Lower bounds from spin-reflection positivity for an 11-site piece of the triangular lattice in the attractive Hubbard model

The sites, with one orbital each, lie on a triangular grid:

   1
 2   3   4
       5   6   7   8
             9  10
              11

The 17 nearest-neighbour bonds are 1–2–…–8, 9–10–11, 1–3, 3–5, 4–6, 6–9, 7–9, 7–10, 8–10 and 9–11. The Hamiltonian is H = −t Σ hᵢⱼ + U Σ nᵢ↑nᵢ↓, where hᵢⱼ = Σσ (c†ᵢσ cⱼσ + h.c.) hops along a bond. Here t = 1 and U = −6, so energies are in units of t.

E(N) is the lowest energy of this finite lattice model with N electrons. We certify E(10) and its even neighbours.

Bounds are rounded outwards (lower ones down, upper ones up), unless marked ≈. Differences and percentages come from the printed numbers, and errors marked < are rounded up.

Every multiplet of 10 electrons has a state with five of each spin. Its amplitudes form a 462×462 matrix W, indexed by the up and down occupations a and b. H acts as L(W) = TW + WT + D∘W, where T is the one-body operator for five spinless fermions, ∘ multiplies entries and D(a, b) = −6a·b. So D is minus a Gram matrix.

Replacing a Hermitian W by |W| can't raise that term and changes no other, so some lowest state has W₀ ⪰ 0 (Lieb). If W ≻ 0 and L(W) ⪰ eW, then E(10) tr(W₀W) = tr(W₀L(W)) ≥ e tr(W₀W). This matrix form of Barta's bound needs only 462×462 factorizations for 213,444 amplitudes. The one-electron levels are −3.403, −2.682, −1.497, −0.618, −0.162, 1 (twice), 1.159, 1.488, 1.618 and 2.097. W = 1 has L(W) = 2T − 30, so the lowest five give e ≈ 2×(−8.362) − 30 = −46.724. The best determinant found gives −34.43725 and a converged Lanczos vector −36.51660. Errors below are measured from the latter, as shares of the correlation energy between the two, 2.07935.

The matrix exp(−βT) is a number-projected BCS state, and multiplying its entries by exp(−gD), a Gutzwiller factor, keeps it positive. With tr W² = 1 and δ = 10⁻⁷ added to the diagonal, the largest e and the Rayleigh quotient bracket E(10) (a dash is below −100):

β | g = 0 | g = 0.05 | g = 0.1 | g = 0.2 | g = 0.3
0.15 | [−41.0, −34.1] | [−42.1, −33.4] | [−43.1, −32.6] | [−44.6, −31.5] | [−45.5, −30.8]
0.3 | [−40.8, −35.64] | [−39.1, −35.2] | [−40.5, −34.4] | [−42.8, −32.8] | [−44.4, −31.6]
0.4 | [−59, −35.63] | [−37.7, −35.77] | [−39.2, −35.2] | [−41.8, −33.5] | [−43.7, −32.1]
0.7 | [–, −34.2] | [−53, −35.77] | [−37.8, −36.15] | [−39.7, −34.9] | [−42.2, −33.1]
1.5 | [–, −31.7] | [−82, −34.3] | [−49, −35.78] | [−40.7, −35.83] | [−40.9, −34.1]
3 | [–, −30.8] | [−99, −33.5] | [−67, −35.2] | [−60, −35.77] | [−58, −34.3]

The best lower bound here, at β = 0.4 and g = 0.05, errs by 57%, and the best upper bound, at β = 0.7 and g = 0.1, by 18%. Lanczos vectors grown from W = 1 needn't be positive, so δ is tuned for their lower bounds.

steps | least eigenvalue of W | δ | E(10) ≥ | error | E(10) ≤ | error
4 | −0.008 | 0.03 | −38.78 | 109% | −35.695 | 40%
8 | −0.007 | 0.03 | −39.12 | 125% | −36.318 | 9.6%
12 | −0.01 | 0.1 | −41.19 | 225% | −36.468 | 2.3%
16 | −0.007 | 0.1 | −41.91 | 259% | −36.5075 | 0.44%
24 | −2×10⁻⁴ | 0.001 | −37.70 | 57% | −36.51616 | 0.021%
32 | −3×10⁻⁵ | 10⁻⁴ | −38.75 | 107% | −36.51660 | <0.0005%

After 106 Lanczos steps, W's eigenvalues begin 0.602, 0.269, 0.258, 0.252 and 0.205. With δ = 10⁻⁹ it proves −36.51662 ≤ E(10) ≤ −36.51660, in 0.9 s. Other sectors go the same way.

N | size of W | free electrons | E(N) ≥ | E(N) ≤ | E(N) − E(N − 2)
4 | 55 | −12.170 | −17.0843 | −17.0842 | –
6 | 165 | −15.164 | −24.2006 | −24.2005 | [−7.1164, −7.1162]
8 | 330 | −16.400 | −30.5942 | −30.5941 | [−6.3937, −6.3935]
10 | 462 | −16.724 | −36.5167 | −36.5166 | [−5.9226, −5.9224]
12 | 462 | −14.724 | −41.8906 | −41.8905 | [−5.3740, −5.3738]
14 | 330 | −12.724 | −47.1192 | −47.1191 | [−5.2287, −5.2285]

So at N = 10 the next pair costs 0.5484 to 0.5488 more than the last, against 2.324 for free electrons.